Bottom of the lowest band, from local energies, in a hexagonal lattice with space group P6/mcc

A particle in the infinite continuum has H = −∇² + V, where

V = 2 C₁
C₁ = [cos(3x − 2y) − cos(3x − y) − cos(2x − 3y) + cos(2x + y) + cos(x − 3y) − cos(x + 2y)] cos z

The coordinates are the phases bᵢ·r of the cell's reciprocal basis, so ∇² = ∂x² + ∂x∂y + ∂y² + 0.25∂z², with energies in units of ħ²b₁²/2m. Reciprocal vectors G = (h, j, l) have integer entries, and |G|² = h² + hj + j² + 0.25l². Bound the least energy E₀, which is measured from V's mean.

Bounds are rounded outwards (lower ones down, upper ones up). Percentages come from the printed numbers.

Term by term V ≥ −(2×6) = −12, and subdividing the cell proves V ≥ v = −7.73. To improve on E₀ ≥ −7.73, write H = (∇ + ∇S)†·(∇ + ∇S) + ε, with S real and periodic. Here ε = V + ∇²S − |∇S|² is the local energy of exp(−S). The first term is nonnegative and annihilates exp(−S), so min ε ≤ E₀ ≤ max ε (Barta).

Build S from C₁. Each symmetrized wave C below has −∇²C = tC, so its coefficient in ∇Cᵢ·∇Cⱼ is that in CᵢCⱼ times (tᵢ + tⱼ − t)/2.

wave | t | size at most
C₁ | 7.25 | 6
C₂ = cos x + cos y + cos(x − y) | 1 | 3
C₃ = cos 2z | 1 | 1
C₄ = [cos x + cos y + cos(x − y)] cos 2z | 2 | 3
C₅ = cos(2x − y) + cos(x − 2y) + cos(x + y) | 3 | 3
C₆ = [cos(2x − y) + cos(x − 2y) + cos(x + y)] cos 2z | 4 | 3
C₇ = cos(3x − 2y) + cos(3x − y) + cos(2x − 3y) + cos(2x + y) + cos(x − 3y) + cos(x + 2y) | 7 | 6
C₈ = [cos(3x − 2y) + cos(3x − y) + cos(2x − 3y) + cos(2x + y) + cos(x − 3y) + cos(x + 2y)] cos 2z | 8 | 6
C₉ = cos(4x − 2y) + cos(2x − 4y) + cos(2x + 2y) | 12 | 3
C₁₀ = [cos(4x − 2y) + cos(2x − 4y) + cos(2x + 2y)] cos 2z | 13 | 3
C₁₁ = cos 4x + cos 4y + cos(4x − 4y) | 16 | 3
C₁₂ = [cos 4x + cos 4y + cos(4x − 4y)] cos 2z | 17 | 3
C₁₃ = cos(5x − 4y) + cos(5x − y) + cos(4x − 5y) + cos(4x + y) + cos(x − 5y) + cos(x + 4y) | 21 | 6
C₁₄ = [cos(5x − 4y) + cos(5x − y) + cos(4x − 5y) + cos(4x + y) + cos(x − 5y) + cos(x + 4y)] cos 2z | 22 | 6
C₁₅ = cos 5x + cos 5y + cos(5x − 5y) | 25 | 3
C₁₆ = [cos 5x + cos 5y + cos(5x − 5y)] cos 2z | 26 | 3
C₁₇ = cos(6x − 3y) + cos(3x − 6y) + cos(3x + 3y) | 27 | 3
C₁₈ = cos(6x − 4y) + cos(6x − 2y) + cos(4x − 6y) + cos(4x + 2y) + cos(2x − 6y) + cos(2x + 4y) | 28 | 6
C₁₉ = [cos(6x − 3y) + cos(3x − 6y) + cos(3x + 3y)] cos 2z | 28 | 3
C₂₀ = [cos(6x − 4y) + cos(6x − 2y) + cos(4x − 6y) + cos(4x + 2y) + cos(2x − 6y) + cos(2x + 4y)] cos 2z | 29 | 6

C₁² = 3/2 − (1/2) C₂ + (3/2) C₃ − (1/2) C₄ − (1/2) C₅ − (1/2) C₆ + (1/2) C₇ + (1/2) C₈ − (1/2) C₉ − (1/2) C₁₀ − (1/2) C₁₁ − (1/2) C₁₂ + (1/2) C₁₃ + (1/2) C₁₄ − (1/2) C₁₅ − (1/2) C₁₆ − (1/2) C₁₇ + (1/4) C₁₈ − (1/2) C₁₉ + (1/4) C₂₀, so |∇C₁|² = 87/8 − (27/8) C₂ + (81/8) C₃ − (25/8) C₄ − (23/8) C₅ − (21/8) C₆ + (15/8) C₇ + (13/8) C₈ − (5/8) C₉ − (3/8) C₁₀ + (3/8) C₁₁ + (5/8) C₁₂ − (13/8) C₁₃ − (15/8) C₁₄ + (21/8) C₁₅ + (23/8) C₁₆ + (25/8) C₁₇ − (27/16) C₁₈ + (27/8) C₁₉ − (29/16) C₂₀

For S = s₁C₁, ε has mean −10.875 s₁², and its terms include C₁ times 2 − 7.25 s₁.

The coefficient 8/29 would make ∇²S cancel V. Tuned for a term-by-term estimate, S = 0.13 C₁ gives
ε = −0.1837875 + 1.0575 C₁ + 0.0570375 C₂ − 0.1711125 C₃ + 0.0528125 C₄ + 0.0485875 C₅ + 0.0443625 C₆ − 0.0316875 C₇ − 0.0274625 C₈ + 0.0105625 C₉ + 0.0063375 C₁₀ − 0.0063375 C₁₁ − 0.0105625 C₁₂ + 0.0274625 C₁₃ + 0.0316875 C₁₄ − 0.0443625 C₁₅ − 0.0485875 C₁₆ − 0.0528125 C₁₇ + 0.02851875 C₁₈ − 0.0570375 C₁₉ + 0.03063125 C₂₀.
The waves add up to at most 8.900 in size, so E₀ ≥ −9.09, which is no better than v.

Tuned for the true minimum, S = 0.18 C₁ gives
ε = −0.35235 + 0.695 C₁ + 0.10935 C₂ − 0.32805 C₃ + 0.10125 C₄ + 0.09315 C₅ + 0.08505 C₆ − 0.06075 C₇ − 0.05265 C₈ + 0.02025 C₉ + 0.01215 C₁₀ − 0.01215 C₁₁ − 0.02025 C₁₂ + 0.05265 C₁₃ + 0.06075 C₁₄ − 0.08505 C₁₅ − 0.09315 C₁₆ − 0.10125 C₁₇ + 0.054675 C₁₈ − 0.10935 C₁₉ + 0.058725 C₂₀.
Subdivision proves −3.11 ≤ ε ≤ 2.7 everywhere.

Since min ε is concave in S, it can be maximized numerically, and then proved by subdivision. The listed waves join S in order of their terms' sizes in the last ε above. The shortfall is measured from the upper end of −1.230 ≤ E₀ ≤ −1.229, which Ritz's method and a Schur complement give in 476 fully symmetric functions (the ground state is positive, so it has that symmetry).

waves in S | rounded coefficient of C₁ | E₀ ≥ | relative shortfall | time
C₁ | 0.18 | −3.11 | 153% | 0.3 s
+ C₇, C₁₄ | 0.20 | −2.87 | 134% | 2.8 s
+ C₂, C₃, C₂₀ | 0.22 | −2.21 | 80% | 0.9 s
+ C₄, C₈, C₁₃, C₁₈, C₁₉ | 0.23 | −1.98 | 61% | 1.2 s
+ C₅, C₆, C₉, C₁₀, C₁₁, C₁₂, C₁₅, C₁₆, C₁₇ | 0.24 | −1.69 | 38% | 1.5 s

Second-order perturbation theory gives −2²×(3/2)/7.25 ≈ −0.8276, which is provably too high, by about 33% of |E₀|.

Scale V by λ, and compare the first row's bound and relative shortfall with those of the Schur complement on the 13 functions of least t, which lowers λV among the rest to a floor proved afresh for each λ. Barta's bounds use the unrounded coefficients.

λ | E₀ at most | floor of λV | rounded coefficient in S | Barta | Schur
0.25 | −0.053869 | −1.94 | 0.062 | −0.3130 (481%) | −0.053920 (0.095%)
1 | −1.229 | −7.73 | 0.18 | −3.11 (153%) | −1.65 (34%)
4 | −15.6 | −31 | 0.41 | −19.9 (28%) | −27.1 (74%)
16 | −91.6 | −124 | 0.90 | −99.5 (8.6%) | −135.4 (48%)

Barta's bound is the higher only at λ = 4 and 16.